Bounds on the magnetization curve of the spin-1 Heisenberg antiferromagnet on a bond-depleted kagome lattice, J = (1/3, 1/4, 1, 1/2)

Spins 1 sit on an infinite kagome lattice with 1/3 of its bonds removed. Its 2D cell has six sites (A1, A2, B1, B2, C1, C2), and C1(1,0) is C1 shifted by (1,0) cells. Each cell's eight bonds form four symmetry classes:
class 1, J₁ = 1/3: A1–B2, A2–B1 (making dimers)
class 2, J₂ = 1/4: B1–C1(1,0), B2–C2(−1,1) (making dimers)
class 3, J₃ = 1: A1–C1, A2–C2 (making dimers)
class 4, J₄ = 1/2: A1–B1, A2–B2(0,−1) (making dimers)
H = Σ J Sᵢ·Sⱼ − h Σ Sᶻᵢ counts each bond once, with ħ = 1. Bound the ground-state energy per site e at every h ≥ 0, and the field h* at which all spins become polarized.

Decimal bounds and ranges are rounded outwards (lower ends down, upper ends up). Gaps and the trial energy's size come from the rounded bounds.

Let c₁, c₂, c₃, c₄ be the mean of ⟨S·S⟩ over each class, and m that of ⟨Sᶻ⟩, which by site letter is m = (1/3)m(A) + (1/3)m(B) + (1/3)m(C). Then e = (1/9)c₁ + (1/12)c₂ + (1/3)c₃ + (1/6)c₄ − hm. A piece with total spin T has Tᶻ ≤ T, so any rising line under its levels, plotted against T, is an operator inequality in Tᶻ. Averaged over the piece's symmetry copies, it holds for these means in any state. S₁, S₂, … are a piece's spins as listed, and a sum of spins shares its letter with its quantum number.

The bond A1–B2 has levels −2, −1, 1 at T = 0, 1, 2, so c₁ ≥ max[−2, m(A) + m(B) − 2, 2m(A) + 2m(B) − 3].
The bond B1–C1(1,0) likewise gives c₂ ≥ max[−2, m(B) + m(C) − 2, 2m(B) + 2m(C) − 3].
The bond A1–C1 likewise gives c₃ ≥ max[−2, m(A) + m(C) − 2, 2m(A) + 2m(C) − 3].
The bond A1–B1 likewise gives c₄ ≥ max[−2, m(A) + m(B) − 2, 2m(A) + 2m(B) − 3].
(a) On the three-arm star {A1, B1, B2, C1}, K = S₂+S₃+S₄ and T = S₁+K give S₁·K = (1/2)T(T+1) − (1/2)K(K+1) − 1. Its lowest level for each T is −2, −3, −4, −1, 3 at T = 0, 1, 2, 3, 4, and Tᶻ averages to m(A) + 2m(B) + m(C). So
  c₁ + c₃ + c₄ ≥ max[−4, 3m(A) + 6m(B) + 3m(C) − 10, 4m(A) + 8m(B) + 4m(C) − 13].
(b) On the two-arm star {A1, B1, C1}, K = S₂+S₃ and T = S₁+K give S₁·K = (1/2)T(T+1) − (1/2)K(K+1) − 1. Its lowest level for each T is −2, −3, −1, 2 at T = 0, 1, 2, 3, and Tᶻ averages to m(A) + m(B) + m(C). So
  c₃ + c₄ ≥ max[−3, 2m(A) + 2m(B) + 2m(C) − 5, 3m(A) + 3m(B) + 3m(C) − 7].
(c) The two-arm star {A1, B1, B2} has the levels of (b), and Tᶻ averages to m(A) + 2m(B). So
  c₁ + c₄ ≥ max[−3, 2m(A) + 4m(B) − 5, 3m(A) + 6m(B) − 7].
(d) The two-arm star {C1, A1, B1(−1,0)} has the levels of (b), and Tᶻ averages to m(A) + m(B) + m(C). So
  c₂ + c₃ ≥ max[−3, 2m(A) + 2m(B) + 2m(C) − 5, 3m(A) + 3m(B) + 3m(C) − 7].

Minimizing e under these, with c₁ ≤ 1, c₂ ≤ 1, c₃ ≤ 1, c₄ ≤ 1, |m(A)| ≤ 1, |m(B)| ≤ 1 and |m(C)| ≤ 1, gives a broken line:
h | optimal c₁, c₂, c₃, c₄ | optimal m(A), m(B), m(C) | e ≥
0 to 1 | −1, −1, −2, −1 | −1/6, 5/6, 1/6 | −37/36 − (5/18)h
1 to 4/3 | −1, −1, −5/3, −4/3 | 0, 2/3, 1/3 | −35/36 − (1/3)h
4/3 to 11/6 | −4/3, −1, −4/3, −4/3 | 1/6, 1/2, 1/2 | −97/108 − (7/18)h
11/6 to 2 | −1, −1, −1, −1 | 1/2, 1/2, 1/2 | −25/36 − (1/2)h
2 to 7/3 | −1, 0, −1, −1/2 | 1/4, 3/4, 3/4 | −19/36 − (7/12)h
7/3 to 79/30 | −2/3, 0, −1, −1/3 | 1/3, 5/6, 2/3 | −25/54 − (11/18)h
79/30 to 29/10 | −3/5, 1/5, −3/5, −2/5 | 2/5, 4/5, 4/5 | −19/60 − (2/3)h
29/10 to 55/18 | −3/7, 3/7, −3/7, −1/7 | 3/7, 6/7, 6/7 | −5/28 − (5/7)h
above 55/18 | 1, 1, 1, 1 | 1, 1, 1 | 25/36 − h
As e is concave in h, and its slope is at least −1, only the corners need proof, each by a positive combination of the inequalities. For example:
  h = 0: e = (1/12)c₃ + (1/9)(c₁ + c₃ + c₄) + (1/18)(c₃ + c₄) + (1/12)(c₂ + c₃) ≥ −1/6 − 4/9 − 1/6 − 1/4 = −37/36
  h = 2: e = (1/18)(c₁ − m(A) − m(B)) + (1/18)(c₁ − 2m(A) − 2m(B)) + (1/12)(c₂ − 2m(B) − 2m(C)) + (1/6)(c₃ − m(A) − m(C)) + (1/6)(c₃ + c₄ − 2m(A) − 2m(B) − 2m(C)) ≥ −1/9 − 1/6 − 1/4 − 1/3 − 5/6 = −61/36
  h = 55/18: e = (1/18)(c₁ − 2m(A) − 2m(B)) + (1/12)(c₂ − 2m(B) − 2m(C)) + (5/27)(c₃ − 2m(A) − 2m(C)) + (1/27)(c₁ + c₃ + c₄ − 4m(A) − 8m(B) − 4m(C)) + (1/9)(c₃ + c₄ − 3m(A) − 3m(B) − 3m(C)) + (1/54)(c₁ + c₄ − 3m(A) − 6m(B)) ≥ −1/6 − 1/4 − 5/9 − 13/27 − 7/9 − 7/54 = −85/36

Trial states give upper bounds. In the cone state the spins have azimuth 0° at A1, 0° at A2, 180° at B1, 180° at B2, 180° at C1, 180° at C2, advancing by 180° and 0° per cell along the axes, and one polar angle θ. So e ≤ −(25/36) sin²θ + (25/36) cos²θ − h cos θ, which is least at cos θ = (9/25)h, up to 1.
State 1 has each class-3 bond at its lowest level with T = Tᶻ = 0, and the other spins up: c₁ = 0, c₂ = 0, c₃ = −2, c₄ = 0 and m = 1/3, so e ≤ −2/3 − (1/3)h.
State 2 has each class-3 bond at its lowest level with T = Tᶻ = 1, and the other spins up: c₁ = 1/2, c₂ = 1/2, c₃ = −1, c₄ = 1/2 and m = 2/3, so e ≤ −11/72 − (2/3)h.
State 3 has all spins up: c₁ = 1, c₂ = 1, c₃ = 1, c₄ = 1 and m = 1, so e ≤ 25/36 − h.

The pieces are added one at a time below. Gaps are relative to 0.694, the size of the trial energy at h = 0. The last column is what the inequalities allow once e is at most the trial energy, before that is rounded.
h | e ≥ from bonds | with (a) | with (b) | with (c) | with (d) | e ≤ | gap | m over its saturated value
0 | −1.389 | −1.167 | −1.112 | −1.112 | −1.028 | −0.694 (cone) | 48% | ≤ 0.50
0.5 | −1.389 | −1.195 | −1.195 | −1.195 | −1.167 | −0.833 (state 1) | 48% | ≤ 0.58
1 | −1.473 | −1.362 | −1.362 | −1.306 | −1.306 | −1.000 (state 1) | 44% | ≤ 0.66
1.5 | −1.639 | −1.528 | −1.528 | −1.482 | −1.482 | −1.166 (state 1) | 46% | 0.09 to 0.77
2 | −1.862 | −1.750 | −1.695 | −1.695 | −1.695 | −1.486 (state 2) | 30% | 0.22 to 0.83
2.5 | −2.195 | −2.028 | −2.000 | −1.991 | −1.991 | −1.819 (state 2) | 25% | 0.34 to 0.98
3 | −2.528 | −2.348 | −2.334 | −2.322 | −2.322 | −2.305 (state 3) | 2.4% | 0.63 to 1.00

Above h = 55/18 the lower bound equals the polarized state's energy, so h* ≤ 55/18. The cone is lower than that state up to h = 25/9. Small tilts εu, with u = 6, 6, −3, −3, −4, −4 on A1, A2, B1, B2, C1, C2 and reversed with each step along the first axis, do better. As Σ(uᵢ − uⱼ)² is 162, 98, 200 and 162 by class, they change a cell's energy by ε²/2 times hΣSᵢuᵢ² − ΣJSᵢSⱼ(uᵢ − uⱼ)² = 122h − 719/2, which is negative for h < 719/244. So 2.946 ≤ h* ≤ 3.056.